Boundary terms in a cluster bound for the infinite-U Hubbard model on the chain of face-sharing octahedra at n = 8/9

Spin-½ electrons move on an infinite one-dimensional lattice with sites A, B and C in each cell, and the operators c are projected so that no site is doubly occupied. Each cell's bonds, with the far end's cell offset in brackets, are of two types:
  α (in triangles): A–B, A–C, B–C, with t = 1
  β (between triangles): A–B(1), A–C(1), B–A(1), B–C(1), C–A(1), C–B(1), with t = 0.25
Each site has six bonds.

  H = −Σ_bonds t T_ij,

with T_ij = Σ_σ (c†_iσ c_jσ + h.c.) and n_i = n_i↑ + n_i↓. There are n = 8/9 electrons per site, or 8/3 per cell, and e is the ground-state energy per site.

Take the cluster A0 B0 A1 B1 C1 A2, with sites numbered 1 to 6 in that order. Sites are named by position, so B1 is site B of cell 1. Which equalities between the means of equivalent operators raise its lower bound on e most, starting from equal weights?

Bounds are rounded outwards (lower ones down, upper ones up). Gaps and percentages come from the printed numbers.

Averaging a ground state over the lattice's symmetries keeps its energy and gives equivalent terms equal means. All sites are equivalent. So if a cluster operator h has the same total coefficient, for each type of term, as one cell of H − μ Σ n_i, then 3e − (8/3)μ = ⟨h⟩, which is at least the lowest level λ of h over all sectors of particle number and Sᶻ. Each bound has its own best μ, and a cluster's means refer to a mixture of the lowest states of h with the right density. The cluster has the bonds α 12 34 35 45, β 14 15 23 25 46 56. Equal weights give
  h = −0.75(T_12 + T_34 + T_35 + T_45) − 0.25(T_14 + T_15 + T_23 + T_25 + T_46 + T_56) − μ[0.5(n_1 + n_2 + n_3 + n_4 + n_5 + n_6)],
and e ≥ −0.3473 at μ ≈ 3.13. The largest sector has 90 states. Some of the means that should agree are (uncertified)
  T_12 0.035, T_34 0.413, T_35 0.409, T_45 0.415;
  T_14 0.102, T_15 0.036, T_23 0.098, T_25 0.031, T_46 0.041, T_56 0.040;
  n_1 0.981, n_2 0.981, n_3 0.795, n_4 0.790, n_5 0.794, n_6 0.994.

Upper bounds come from trial states. Uncorrelated sites, filled at random, have energy 0. A Fermi sea with one fixed spin direction on each site (a net spin of 0.44 per site) gives e ≤ −0.1641. Matrix-product states of bond dimension 16, 40 and 100 give e ≤ −0.2502, −0.2510 and −0.2514. A gap is the distance from a lower bound to −0.2514, relative to the energy 0.2514 gained over the uncorrelated sites.

If operators F and G are equivalent in the lattice, a multiple of F − G may be added to h, and the best one forces ⟨F⟩ = ⟨G⟩. We write S_i for the spin at i. For the five types of operator whose means disagree most, among simple ones on up to three orbitals, imposing just the most violated relation gives
  n_6 T_45 − n_5 T_12, with mean 0.380: e ≥ −0.3195;
  n_2 T_45 − n_4 T_12, with mean 0.380: e ≥ −0.3195;
  T_45 − T_12, with mean 0.380: e ≥ −0.3195;
  n_1 n_2 − n_4 n_5, with mean 0.379: e ≥ −0.3176;
  S_1·S_2 − S_4·S_5, with mean 0.330: e ≥ −0.3473.
Each step below makes such trials and keeps the best, reoptimizing all coefficients. An arrow is a translation, and ~ another symmetry.
step | F | G | their sites | ⟨F⟩, ⟨G⟩ before | both after | lower bound | its rise as a share of the starting gap
1 | n_1 n_2 | n_4 n_5 | A0 B0 ~ B1 C1 | 0.962, 0.583 | 0.755 | −0.3176 | 31%
2 | n_4 T_23 | n_3 T_56 | B1 B0 A1 ~ A1 C1 A2 | 0.265, 0.026 | 0.070 | −0.3092 | 8.8%
3 | n_1 T_36 | n_6 T_13 | A0 A1 A2 ~ A2 A0 A1 | −0.082, −0.235 | −0.116 | −0.3043 | 5.1%
4 | n_4 T_25 | n_3 T_46 | B1 B0 C1 ~ A1 B1 A2 | 0.222, 0.048 | 0.097 | −0.2989 | 5.6%
5 | n_2 T_14 | n_3 T_15 | B0 A0 B1 ~ A1 A0 C1 | 0.192, 0.079 | 0.133 | −0.2988 | 0.1%
6 | n_6 | n_3 | A2 → A1 | 0.959, 0.858 | 0.919 | −0.2879 | 11%
7 | n_5 S_3·S_4 | n_3 S_4·S_5 | C1 A1 B1 ~ A1 B1 C1 | 0.018, −0.161 | −0.100 | −0.2879 | 0%
8 | S_1·S_2 | S_3·S_5 | A0 B0 ~ A1 C1 | −0.067, −0.231 | −0.192 | −0.2879 | 0%

At step 6 the largest mismatch, 0.152 between S_1·S_2 and S_4·S_5, would have gained almost nothing, against 0.0109 for the one kept. Steps 1, 2, 3, 4, 5, 7 and 8 bring in operators that h did not contain. Rounded to three decimals, which removes steps 7 and 8, the final certificate, at μ = 2.591, adds to h
  0.324(n_1 n_2 − n_4 n_5) − 0.041(n_4 T_23 − n_3 T_56) + 0.164(n_1 T_36 − n_6 T_13) + 0.022(n_4 T_25 − n_3 T_46) + 0.034(n_2 T_14 − n_3 T_15) + 0.7(n_6 − n_3).
With 0, 1, 2, … electrons the lowest levels are about 0.00, −3.24, −5.51, −6.86, −7.51, −7.773, −7.773. The proved minimum gives e ≥ [−7.7731 + 2.591 × 8/3]/3 ≥ −0.2880. A separate certificate, not shown, has less rounded coefficients, and its own minimum over all particle numbers gives −0.2879.

Optimizing the weights of H's terms imposes 13 relations and gives −0.2807. Whole families, with S_ij = ½ c†_i σ c_j + h.c. (σ being the Pauli matrices), add to that:
family | more relations | lower bound | share of that gap closed
+ S_k·S_ij | 42 | −0.2657 | 51%
+ n_k S_i·S_j | 42 | −0.2723 | 29%
+ S_i·S_j | 10 | −0.2805 | 0.7%
+ T_ij | 2 | −0.2806 | 0.3%
+ n_k T_ij | 42 | −0.2806 | 0.3%
+ the families on up to two orbitals together | 22 | −0.2805 | 0.7%
The single families' largest mismatches at the optimized weights are S_6·S_15 0.043 against S_6·S_14 −0.045; n_4 S_5·S_6 0.045 against n_5 S_4·S_6 −0.175; S_5·S_6 0.043 against S_4·S_6 −0.214; T_36 −0.188 against T_13 −0.208; n_4 T_36 −0.188 against n_2 T_13 −0.208.
The families n_i n_j and n_k n_i n_j, with 22 relations in all, gain next to nothing alone and have no row.

The gap 0.0291 of the bound −0.2805 splits among the terms of H by the difference of their uncertified means:
term | coefficient per site | mean in the bound | in the best trial state | part of the gap
T_ij on α bonds | −1 | 0.208 | 0.215 | −0.007
T_ij on β bonds | −0.5 | 0.144 | 0.072 | 0.036

Result: −0.2657 ≤ e ≤ −0.2514, a gap of 5.7%. The lower bound comes from adding the family S_k·S_ij, by a separate certificate that is not shown. The best mean-field energy found, −0.1641, is too high by 0.0873 to 0.1016.